Low levels of a sum of two powers, bounded by tangent power laws

In the continuum in three dimensions, H = −∇² + V(r) (ħ = 1, mass ½), with V(r) = r^(3/2) + 4r. A level (n,ℓ) has n radial nodes and angular momentum ℓ. Bound (0,0), (0,1), (1,0), (0,3), (2,0), (1,2), (0,4), (1,3) and (3,0), with errors relative to each level's kinetic energy.

Bounds are rounded outwards (lower ones down, upper ones up). Errors and gaps come from the printed numbers.

Here V′ = 4 + 1.5√r is positive, and V″ = 0.75/√r. If V is a convex function of h(r), each tangent c + a h lies below V and bounds every level from below, by min–max. Concavity gives upper bounds. Any contact radius t is valid. The tables round the best t, and give the tangent's a and c, the level in the potential a h, and the bound that results. Errors are measured from the middle of the node count's intervals, in the last table.

For h = −1/r, rV″ + 2V′ = 8 + 3.75√r is positive, so V is convex in h. Then a = 4t² + 1.5t^(5/2) and c = 8t + 2.5t^(3/2). The Coulomb levels give E ≥ c − 0.25a²/N², with N = n + ℓ + 1. This is best where t³V′ = 4t³ + 1.5t^(7/2) equals 2N².
level | N | t | a | c | level of a h | lower | error
(0,0) | 1 | 0.72 | 2.7334 | 7.287 | −1.868 | 5.41 | 59%
(0,1) | 2 | 1.13 | 7.1436 | 12.043 | −3.189 | 8.85 | 34%
(1,0) | 2 | 1.13 | 7.1436 | 12.043 | −3.189 | 8.85 | 81%
(0,3) | 4 | 1.75 | 18.327 | 19.7876 | −5.2481 | 14.53 | 18%
(2,0) | 3 | 1.46 | 12.39 | 16.090 | −4.264 | 11.82 | 87%
(1,2) | 4 | 1.75 | 18.327 | 19.7876 | −5.2481 | 14.53 | 48%
(0,4) | 5 | 2 | 24.485 | 23.071 | −5.995 | 17.07 | 15%
(1,3) | 5 | 2 | 24.485 | 23.071 | −5.995 | 17.07 | 40%
(3,0) | 4 | 1.75 | 18.327 | 19.7876 | −5.2481 | 14.53 | 90%

For h = r², rV″ − V′ = −4 − 0.75√r is negative, so V is concave in h. Then a = 2/t + 0.75/√t and c = 2t + 0.25t^(3/2). The oscillator gives E ≤ c + M√a, with M = 4n + 2ℓ + 3. This is best where t³V′ = 4t³ + 1.5t^(7/2) equals 0.5M².
level | M | t | a | c | level of a h | upper | error
(0,0) | 3 | 0.94 | 2.901 | 2.108 | 5.110 | 7.22 | 15%
(0,1) | 5 | 1.3 | 2.1963 | 2.971 | 7.410 | 10.39 | 9.2%
(1,0) | 7 | 1.61 | 1.8333 | 3.731 | 9.478 | 13.21 | 16%
(0,3) | 9 | 1.88 | 1.6108 | 4.404 | 11.423 | 15.83 | 4.9%
(2,0) | 11 | 2.1 | 1.4699 | 4.961 | 13.336 | 18.30 | 16%
(1,2) | 11 | 2.1 | 1.4699 | 4.961 | 13.336 | 18.30 | 11%
(0,4) | 11 | 2.1 | 1.4699 | 4.961 | 13.336 | 18.30 | 4.0%
(1,3) | 13 | 2.4 | 1.31746 | 5.730 | 14.921 | 20.66 | 9.6%
(3,0) | 15 | 2.6 | 1.23436 | 6.248 | 16.665 | 22.92 | 16%

For h = r, V″ = 0.75/√r is positive, so V is convex in h. Then a = 4 + 1.5√t and c = −0.5t^(3/2). By scaling, E ≥ c + ε a^(2/3), where ε is a node-count bound for −∇² + r.
level | ε | t | a | c | level of a h | lower | error
(0,0) | 2.3381 | 0.89 | 5.4151 | −0.4198 | 7.2100 | 6.790 | 2.5%
(0,1) | 3.3612 | 1.26 | 5.68375 | −0.7072 | 10.7049 | 9.997 | 1.7%
(1,0) | 4.0879 | 1.51 | 5.8432 | −0.928 | 13.262 | 12.33 | 3.4%
(0,3) | 5.0509 | 1.85 | 6.04022 | −1.2581 | 16.7522 | 15.494 | 1.1%
(2,0) | 5.5205 | 2 | 6.1213 | −1.414 | 18.473 | 17.05 | 3.9%
(1,2) | 5.6297 | 2 | 6.1213 | −1.414 | 18.839 | 17.42 | 2.7%
(0,4) | 5.7944 | 2.1 | 6.17371 | −1.5216 | 19.5002 | 17.978 | 0.93%
(1,3) | 6.3321 | 2.3 | 6.2749 | −1.744 | 21.542 | 19.79 | 2.4%
(3,0) | 6.7867 | 2.4 | 6.3238 | −1.859 | 23.208 | 21.34 | 4.1%

For h = r^(3/2), rV″ − V′/2 = −2 is negative, so V is concave in h. Then a = 8/(3√t) + 1 and c = 4t/3. By scaling, E ≤ c + ε a^(4/7), where ε is a node-count bound for −∇² + r^(3/2).
level | ε | t | a | c | level of a h | upper | error
(0,0) | 2.7081 | 0.91 | 3.795 | 1.213 | 5.803 | 7.02 | 6.9%
(0,1) | 4.2509 | 1.28 | 3.357 | 1.707 | 8.492 | 10.20 | 3.9%
(1,0) | 5.5857 | 1.56 | 3.1350 | 2.080 | 10.731 | 12.82 | 7.5%
(0,3) | 7.1001 | 1.87 | 2.9501 | 2.493 | 13.175 | 15.67 | 2.1%
(2,0) | 8.2269 | 2.1 | 2.8402 | 2.800 | 14.938 | 17.74 | 7.1%
(1,2) | 8.3108 | 2.1 | 2.84017 | 2.8000 | 15.0903 | 17.90 | 4.9%
(0,4) | 8.4507 | 2.1 | 2.8402 | 2.800 | 15.344 | 18.15 | 1.7%
(1,3) | 9.6237 | 2.3 | 2.7583 | 3.067 | 17.185 | 20.26 | 4.1%
(3,0) | 10.732 | 2.5 | 2.68655 | 3.3333 | 18.8771 | 22.22 | 7.0%

A validated node count gives the true levels. They are shown with the gap between the best bounds above, the uncertified kinetic energy and mean radius, and the local power 1 + rV″/V′ there:
level | E between | envelope gap | ⟨T⟩ | ⟨r⟩ | power
(0,0) | 6.8514 and 6.8515 | 9.5% | 2.43 | 0.882 | 1.13
(0,1) | 10.0592 and 10.0593 | 5.6% | 3.60 | 1.25 | 1.15
(1,0) | 12.484 and 12.485 | 11% | 4.49 | 1.50 | 1.16
(0,3) | 15.5544 and 15.5545 | 3.1% | 5.61 | 1.84 | 1.17
(2,0) | 17.292 and 17.293 | 11% | 6.27 | 1.99 | 1.17
(1,2) | 17.589 and 17.590 | 7.5% | 6.37 | 2.04 | 1.17
(0,4) | 18.0385 and 18.0386 | 2.6% | 6.53 | 2.10 | 1.18
(1,3) | 19.963 and 19.964 | 6.5% | 7.25 | 2.28 | 1.18
(3,0) | 21.664 and 21.665 | 11% | 7.90 | 2.42 | 1.18

Of the eight steps between these levels in order of energy, the envelopes prove (0,0) < (0,1), (0,1) < (1,0), (1,0) < (0,3), (0,3) < (2,0), (1,2) < (0,4), (0,4) < (1,3) and (1,3) < (3,0). Convexity in −1/r itself (Baumgartner–Grosse–Martin) puts (1,0) above (0,1), (1,2) above (0,3) and (1,3) above (0,4), in fact by 2.4, 2.0 and 1.9. Concavity in r² puts (2,0) below (1,2) and (1,2) below (0,4), in fact by 0.30 and 0.45.